Casimir bounds for spins 1 on a strip of 4 edge-sharing triangles

All 6 sites have spin s = 1. H = Σ J Sᵢ·Sⱼ over 9 bonds:
J = 2 on 1–2, 1–3, 2–3, 3–4, 4–5, 4–6, 5–6
J = 1 on 2–4, 3–5
Bound E₀, the lowest of its 729 energies, by splitting H into solvable pieces.

Bounds are rounded outwards (lower ones down, upper ones up). Gaps, the slack and its shares come from the printed numbers.

If H is a sum of pieces, E₀ is at least the sum of their lowest eigenvalues. S(A) sums the spins on the sites A, so S(A)² = Σ s(s+1) + 2Σ Sᵢ·Sⱼ. Two such spins of sizes a and b, coupled to c (written a ⊗ b → c), have S(A)·S(B) = [c(c+1) − a(a+1) − b(b+1)]/2. Images are under (1 6)(2 5)(3 4).

Minimizing each bond, E₀ ≥ −7×2×1×(1 + 1) − 2×1×(1 + 1) = −32. That would need S₃·S(1,2,4,5) = −4×2 = −8, below its minimum −5.

A star is a site with some of its neighbours. A linear program shares the couplings among stars:
  S₃·S(1,2,4,5) ≥ −1×(4 + 1) = −5; likewise S₄·S(2,3,5,6)
  S₁·S(2,3) ≥ −1×(2 + 1) = −3; likewise S₆·S(4,5)
  S₂·S(1,3) ≥ −1×(2 + 1) = −3; likewise S₅·S(4,6)
Pairs in several pieces get their full J: 2×1 = 2 on 1–2, 1–3, 2–3, 3–4 (and pairs equivalent by symmetry). So E₀ ≥ −2×5 − 2×3 − 2×3 = −22. No weights do better: ⟨Sᵢ·Sⱼ⟩ = −2 on 1–2, 3–4, 5–6; −1 on 1–3, 2–3, 2–4, 3–5, 4–5, 4–6 obeys all such inequalities at this energy. But it makes S(1,2,3)² = 6 + 2×(−2 − 2×1) = −2, below its minimum 0.

Adding triangles:
  S(1,2,3)² ≥ 0; likewise S(4,5,6)²
  S₃·S(4,5) ≥ −1×(2 + 1) = −3; likewise S₄·S(2,3)
Pairs in several pieces get their full J: 2×1 = 2 on 3–4 (and pairs equivalent by symmetry). Subtract the squares' s(s+1) terms, 6×2 = 12. So E₀ ≥ −2×3 − 12 = −18. Bicliques such as S(1,4)·S(2,3) gain nothing.

S(A)², S(B)² and S(A)·S(B) commute, so mixed pieces are solvable too, bonded or not:
  S(1,4)·S(2,3) + 0.75 S(2,3)² is least at 2 ⊗ 2 → 0: (−6) + 0.75×6 = −1.5 [2 images]
  S₁·S(2,3) + 0.25 S(2,3)² is least at 1 ⊗ 2 → 1: (−3) + 0.25×6 = −1.5 [2 images]
Pairs in several pieces get their full J: 2×1 = 2 on 1–2, 1–3, 3–4; 1.5 + 0.5 = 2 on 2–3 (and pairs equivalent by symmetry). Subtract the squares' s(s+1) terms, 4×2 = 8. So E₀ ≥ −2×1.5 − 2×1.5 − 8 = −14.

Any state's mean energy bounds E₀ from above. A collinear state with 2, 3, 6 down frustrates 2–3, 4–5 and gives −5×2 − 2×1 + 2×2 = −8. In a coupled state Sᵢ acts as gᵢS(A) (projection theorem), with g = 1 at first. Joining A to B adds the energy K times the product S(A)·S(B), where K = Σ J gᵢgⱼ over the bonds between them:
  Align S(1,4) to 2: g = 1/2.
  Align S(3,6) to 2: g = 1/2.
  S(3,6) with S₅, 2 ⊗ 1 → 1: product (2 − 6 − 2)/2 = −3, K = 1×(1/2) + 2×(1/2) = 1.5, energy −4.5; g scales by (6 − 3)/2 = 3/2 and −1/2.
  S₂ with S(3,5,6), 1 ⊗ 1 → 2: product (6 − 2 − 2)/2 = 1, K = 2×(3/4) = 1.5, energy 1.5; g scales by 1/2 and 1/2.
  S(1,4) with S(2,3,5,6), 2 ⊗ 2 → 0: product (0 − 6 − 6)/2 = −6, K = 2×(1/2)×(1/2) + 3×2×(3/8)×(1/2) + 1×(1/2)×(1/2) + 2×(−1/4)×(1/2) = 1.625, energy −9.75.
So E₀ ≤ −4.5 + 1.5 − 9.75 = −12.75, with S = 0.

method | certified E₀ | relative gap to −13.388
9 bonds | ≥ −32.000 | 139%
+ 32 stars | ≥ −22.000 | 64%
+ 4 triangles | ≥ −18.000 | 34%
+ 3 bicliques | ≥ −18.000 | 34%
4 pieces as above | ≥ −14.000 | 4.6%
SDP, ⟨O†O⟩ ≥ 0 for O linear in the spins (9 moments, <0.1 s) | ≥ −17.001 | 27%
SDP, O quadratic (75 moments, <0.1 s) | ≥ −13.757 | 2.8%
collinear | ≤ −8.000 | 40%
coupled | ≤ −12.750 | 4.8%
diagonalization (blocks ≤ 40, <0.1 s) | −13.389 to −13.388 | 0

Uncertified ⟨Sᵢ·Sⱼ⟩, averaged over images, in the ground state (coupled state in brackets): −1.584 (−1.500) on 1–2, −0.923 (−1.125) on 1–3, 0.291 (0.750) on 2–3, −1.048 (−1.500) on 2–4, −1.213 (−1.125) on 3–4. The last split's slack, −13.388 + 14 = 0.612, divides among its pieces by how far their means in that state (from unrounded correlations) exceed their minima:
piece | mean | minimum | share with images
S(1,4)·S(2,3) + 0.75 S(2,3)² | −1.332 | −1.5 | 55%
S₁·S(2,3) + 0.25 S(2,3)² | −1.362 | −1.5 | 45%

Diagonalization finds S = 0 for the ground state. It puts other total spins, led by 1, above −12.596, so at least 0.792 higher.